From DQ towards DQG, one inequality at a time: PPN, (7e, 6o)

The model geometry is linear, with these bond lengths in Å: P1–N 1.53; P1–P2 1.97. H is the Coulomb Hamiltonian of 7 electrons in the 6 natural orbitals of a ²B₁ CASSCF/def2-SVP solution, with 15 inner orbitals (11 a₁, 2 b₁, 2 b₂) kept full. This finite model is defined by its integrals in double precision, and its lower bounds say nothing about the continuum.

Orbitals (C2v labels; main atomic weights):
1 (b₂): π(P1–P2); P2 3p 58%, P1 3p 39%
2 (b₂): mixed π; N 2p 66%, P2 3p 19%
3 (b₁): π(P1–N, P1–P2); P1 3p 55%, N 2p 34%
4 (b₁): nonbonding π; P2 3p 67%, N 2p 31%
5 (b₂): π*(P1–N, P1–P2); P1 3p 47%, N 2p 32%
6 (b₁): π*(P1–N, P1–P2); P1 3p 44%, N 2p 34%

The determinant Φ with occupations |222100⟩ and unpaired spins up lies at −735.4985 hartree. E is H's lowest doublet eigenvalue, in millihartree (mEh) from there, and −E will be called the correlation energy. Starting from the DQ lower bound, how much does each short violated inequality of type G buy?

Energy bounds are rounded outwards (lower ones down, upper ones up). The gaps and percentages that follow come from the printed numbers.

⟨H⟩ is linear in the one- and two-electron density matrices (the moments), so its minimum under conditions that every state obeys is a lower bound, here certified in interval arithmetic. The minimizing moments are called the optimum. With annihilators a, occupations n = a†a and their total N, ⟨B†B⟩ ≥ 0 for any linear combination B of monomials aa (D), a†a† (Q) or a†a (G). With S_z = S = 1/2, the sum rules are ⟨X(N↑ − 4)⟩ = ⟨X(N↓ − 3)⟩ = ⟨XS₊⟩ = 0 for X = 1 or a†a.

Full CI (105 ²B₁ functions) gives a state Ψ with the leading weights |222100⟩ 0.886, |221101⟩ 0.027, |202120⟩ 0.020, |220102⟩ 0.014, |211210⟩ 0.011, |211111⟩ 0.011 and occupations 1.985, 1.916, 1.902, 1.005, 0.097, 0.094. Another doublet lies only about 2.4 mEh higher, so an optimum may resemble a mixture of states more than Ψ. Ψ proves E ≤ −99.09 and is numerically exact, so a lower bound's gap to that is its own slack. DQ gives E ≥ −460.6, a gap of 365% of the correlation energy, and DQG gives E ≥ −115.23 (16%, in 0.3 s). Each step below finds a few monomials that expose a violation in the last optimum, imposes the condition on all their combinations (a small block of its matrix), and minimizes again. Progress is given as a share of the way from DQ to DQG. Moments are uncertified, and those of the DQ optimum include the occupations 1.539, 1.320, 1.611, 1.251, 0.645, 0.634.

Step 1. The optimum violates G on orbitals 2 [mixed π], 4 [nonbonding π] and 5, 6 [π*(P1–N, P1–P2)]. Take B₁ = a†₂↓a₄↓ and B₂ = a†₅↑a₆↑.
rounded mean of | Ψ | DQ
B₁†B₁ = (1−n₂↓)n₄↓ = n₄↓ − n₂↓n₄↓ | 0.007 | 0.145
B₂†B₂ = (1−n₅↑)n₆↑ = n₆↑ − n₅↑n₆↑ | 0.053 | 0.077
B₁†B₂ = a†₄↓a₂↓a†₅↑a₆↑ = a†₄↓a†₅↑a₆↑a₂↓ | −0.003 | −0.225
In the last column the cross term's size exceeds the Cauchy–Schwarz limit √(0.145×0.077) = 0.106. For B = B₁ + B₂, ⟨B†B⟩ = 0.145 + 0.077 − 2×0.225 = −0.228, against 0.054 in Ψ. Then E ≥ −459.6, up by 1.0, and 0.3% of the way.

Step 2. The optimum violates G on orbitals 1 [π(P1–P2)], 3 [π(P1–N, P1–P2)] and 5, 6 [π*(P1–N, P1–P2)]. Take B₁ = a†₃↓a₁↓ and B₂ = a†₆↓a₅↓.
rounded mean of | Ψ | after step 1
B₁†B₁ = n₁↓(1−n₃↓) = n₁↓ − n₁↓n₃↓ | 0.064 | 0.111
B₂†B₂ = n₅↓(1−n₆↓) = n₅↓ − n₅↓n₆↓ | 0.043 | 0.012
B₁†B₂ = a†₁↓a₃↓a†₆↓a₅↓ = a†₁↓a†₆↓a₅↓a₃↓ | 0.005 | 0.113
In the last column the cross term's size exceeds the Cauchy–Schwarz limit √(0.111×0.012) = 0.036. For B = B₁ − B₂, ⟨B†B⟩ = 0.111 + 0.012 − 2×0.113 = −0.103, against 0.097 in Ψ. Then E ≥ −459.2, up by 0.4, and 0.4% of the way.

Step 3. The optimum violates G on orbitals 1 [π(P1–P2)], 2 [mixed π], 3 [π(P1–N, P1–P2)] and 4 [nonbonding π]. Take B₁ = a†₁↓a₃↓ and B₂ = a†₂↑a₄↑.
rounded mean of | Ψ | after step 2
B₁†B₁ = (1−n₁↓)n₃↓ = n₃↓ − n₁↓n₃↓ | 0.006 | 0.136
B₂†B₂ = (1−n₂↑)n₄↑ = n₄↑ − n₂↑n₄↑ | 0.037 | 0.050
B₁†B₂ = a†₃↓a₁↓a†₂↑a₄↑ = −a†₂↑a†₃↓a₄↑a₁↓ | −0.001 | 0.152
In the last column the cross term's size exceeds the Cauchy–Schwarz limit √(0.136×0.050) = 0.082. For B = B₁ − B₂, ⟨B†B⟩ = 0.136 + 0.050 − 2×0.152 = −0.118, against 0.045 in Ψ. Then E ≥ −458.8, up by 0.4, and 0.5% of the way.

Step 4. The optimum violates G on orbitals 1 [π(P1–P2)], 2 [mixed π], 4 [nonbonding π] and 6 [π*(P1–N, P1–P2)]. Take B₁ = a†₂↓a₄↑ and B₂ = a†₁↓a₆↑.
rounded mean of | Ψ | after step 3
B₁†B₁ = (1−n₂↓)n₄↑ = n₄↑ − n₂↓n₄↑ | 0.034 | 0.171
B₂†B₂ = (1−n₁↓)n₆↑ = n₆↑ − n₁↓n₆↑ | 0.003 | 0.123
B₁†B₂ = a†₄↑a₂↓a†₁↓a₆↑ = −a†₁↓a†₄↑a₆↑a₂↓ | 0.002 | 0.226
In the last column the cross term's size exceeds the Cauchy–Schwarz limit √(0.171×0.123) = 0.145. For B = B₁ − B₂, ⟨B†B⟩ = 0.171 + 0.123 − 2×0.226 = −0.158, against 0.033 in Ψ. Then E ≥ −458.7, up by 0.1, and 0.6% of the way.

Step 5. The optimum violates G on orbitals 5, 6 [π*(P1–N, P1–P2)]. For B = a†₆↑a₅↓, B†B = n₅↓(1−n₆↑) = n₅↓ − n₅↓n₆↑ has the mean 0.030 in Ψ, but −0.041 in that optimum. Then E ≥ −458.4, up by 0.3, and 0.6% of the way.

Step 6. The optimum violates G on orbitals 5, 6 [π*(P1–N, P1–P2)]. Take B₁ = a†₅↑a₅↓ and B₂ = a†₆↑a₆↓.
rounded mean of | Ψ | after step 5
B₁†B₁ = (1−n₅↑)n₅↓ = n₅↓ − n₅↑n₅↓ | 0.018 | 0.032
B₂†B₂ = (1−n₆↑)n₆↓ = n₆↓ − n₆↑n₆↓ | 0.013 | 0.026
B₁†B₂ = a†₅↓a₅↑a†₆↑a₆↓ = a†₅↓a†₆↑a₆↓a₅↑ | −0.005 | 0.078
In the last column the cross term's size exceeds the Cauchy–Schwarz limit √(0.032×0.026) = 0.029. For B = B₁ − B₂, ⟨B†B⟩ = 0.032 + 0.026 − 2×0.078 = −0.098, against 0.041 in Ψ. Then E ≥ −458.0, up by 0.4, and 0.8% of the way.

Step 7. The optimum violates G on orbitals 5, 6 [π*(P1–N, P1–P2)]. For B = a†₅↑a₆↓, B†B = (1−n₅↑)n₆↓ = n₆↓ − n₅↑n₆↓ has the mean 0.022 in Ψ, but −0.054 in that optimum. Then E ≥ −457.4, up by 0.6, and 0.9% of the way.

Step 8. The optimum violates G on orbitals 2 [mixed π], 4 [nonbonding π] and 5, 6 [π*(P1–N, P1–P2)]. Take B₁ = a†₆↑a₄↑, B₂ = a†₂↑a₅↑ and B₃ = a†₄↓a₆↓.
rounded mean of | Ψ | after step 7
B₁†B₁ = n₄↑(1−n₆↑) = n₄↑ − n₄↑n₆↑ | 0.935 | 0.577
B₂†B₂ = (1−n₂↑)n₅↑ = n₅↑ − n₂↑n₅↑ | 0.040 | 0.234
B₃†B₃ = (1−n₄↓)n₆↓ = n₆↓ − n₄↓n₆↓ | 0.031 | 0.212
B₁†B₂ = a†₄↑a₆↑a†₂↑a₅↑ = a†₂↑a†₄↑a₆↑a₅↑ | −0.050 | −0.311
B₁†B₃ = a†₄↑a₆↑a†₄↓a₆↓ = a†₄↑a†₄↓a₆↓a₆↑ | −0.003 | −0.238
B₂†B₃ = a†₅↑a₂↑a†₄↓a₆↓ = −a†₄↓a†₅↑a₆↓a₂↑ | 0.008 | −0.081
For B = B₁ + B₂ + B₃, the last column gives ⟨B†B⟩ = 0.577 + 0.234 + 0.212 − 2×0.311 − 2×0.238 − 2×0.081 = −0.237, against 0.916 in Ψ. Then E ≥ −456.6, up by 0.8, and 1.2% of the way.

Step 9. The optimum violates G on orbitals 2 [mixed π], 4 [nonbonding π] and 5, 6 [π*(P1–N, P1–P2)]. Take B₁ = a†₂↓a₄↓, B₂ = a†₂↓a₆↓ and B₃ = a†₅↑a₆↑.
rounded mean of | Ψ | after step 8
B₁†B₁ = (1−n₂↓)n₄↓ = n₄↓ − n₂↓n₄↓ | 0.007 | 0.224
B₂†B₂ = (1−n₂↓)n₆↓ = n₆↓ − n₂↓n₆↓ | 0.005 | 0.145
B₃†B₃ = (1−n₅↑)n₆↑ = n₆↑ − n₅↑n₆↑ | 0.053 | 0.109
B₁†B₂ = (1 − n₂↓)a†₄↓a₆↓ | −0.005 | −0.169
B₁†B₃ = a†₄↓a₂↓a†₅↑a₆↑ = a†₄↓a†₅↑a₆↑a₂↓ | −0.003 | −0.156
B₂†B₃ = a†₆↓a₂↓a†₅↑a₆↑ = −a†₅↑a†₆↓a₆↑a₂↓ | 0.001 | −0.043
For B = B₁ + B₂ + B₃, the last column gives ⟨B†B⟩ = 0.224 + 0.145 + 0.109 − 2×0.169 − 2×0.156 − 2×0.043 = −0.258, against 0.051 in Ψ. Then E ≥ −455.9, up by 0.7, and 1.4% of the way.

Step 10. The optimum violates G on orbitals 2 [mixed π], 3 [π(P1–N, P1–P2)], 4 [nonbonding π] and 5, 6 [π*(P1–N, P1–P2)]. Take B₁ = a†₄↓a₂↓, B₂ = a†₃↓a₅↓ and B₃ = a†₆↓a₅↓.
rounded mean of | Ψ | after step 9
B₁†B₁ = n₂↓(1−n₄↓) = n₂↓ − n₂↓n₄↓ | 0.927 | 0.313
B₂†B₂ = (1−n₃↓)n₅↓ = n₅↓ − n₃↓n₅↓ | 0.012 | 0.151
B₃†B₃ = n₅↓(1−n₆↓) = n₅↓ − n₅↓n₆↓ | 0.043 | 0.021
B₁†B₂ = a†₂↓a₄↓a†₃↓a₅↓ = a†₂↓a†₃↓a₅↓a₄↓ | −0.061 | −0.156
B₁†B₃ = a†₂↓a₄↓a†₆↓a₅↓ = a†₂↓a†₆↓a₅↓a₄↓ | −0.008 | −0.079
B₂†B₃ = −n₅↓a†₆↓a₃↓ | −0.004 | −0.076
For B = B₁ + B₂ + 2B₃, the last column gives ⟨B†B⟩ = 0.313 + 0.151 + 4×0.021 − 2×0.156 − 4×0.079 − 4×0.076 = −0.384, against 0.941 in Ψ. Then E ≥ −455.1, up by 0.8, and 1.6% of the way.

Some later steps, taken in the same way:
step | type | the block's lowest eigenvalue | E ≥ | of the way | gap over −E
15 | G | −0.047 | −453.5 | 2.1% | 358%
20 | G | −0.020 | −452.8 | 2.3% | 357%
30 | G | −0.027 | −451.5 | 2.6% | 356%
40 | G | −0.0099 | −450.8 | 2.8% | 355%

At step 10, withdrawing the block of step 1, 2, 3, 4, 5, 6, 7, 8, 9 or 10 would cost under 0.1, 0.1, under 0.1, 0.1, 0.4, 0.3, 1.1, 0.9, 0.7 or 0.8 mEh. After step 40, the whole matrix still has an eigenvalue of −0.86 in G.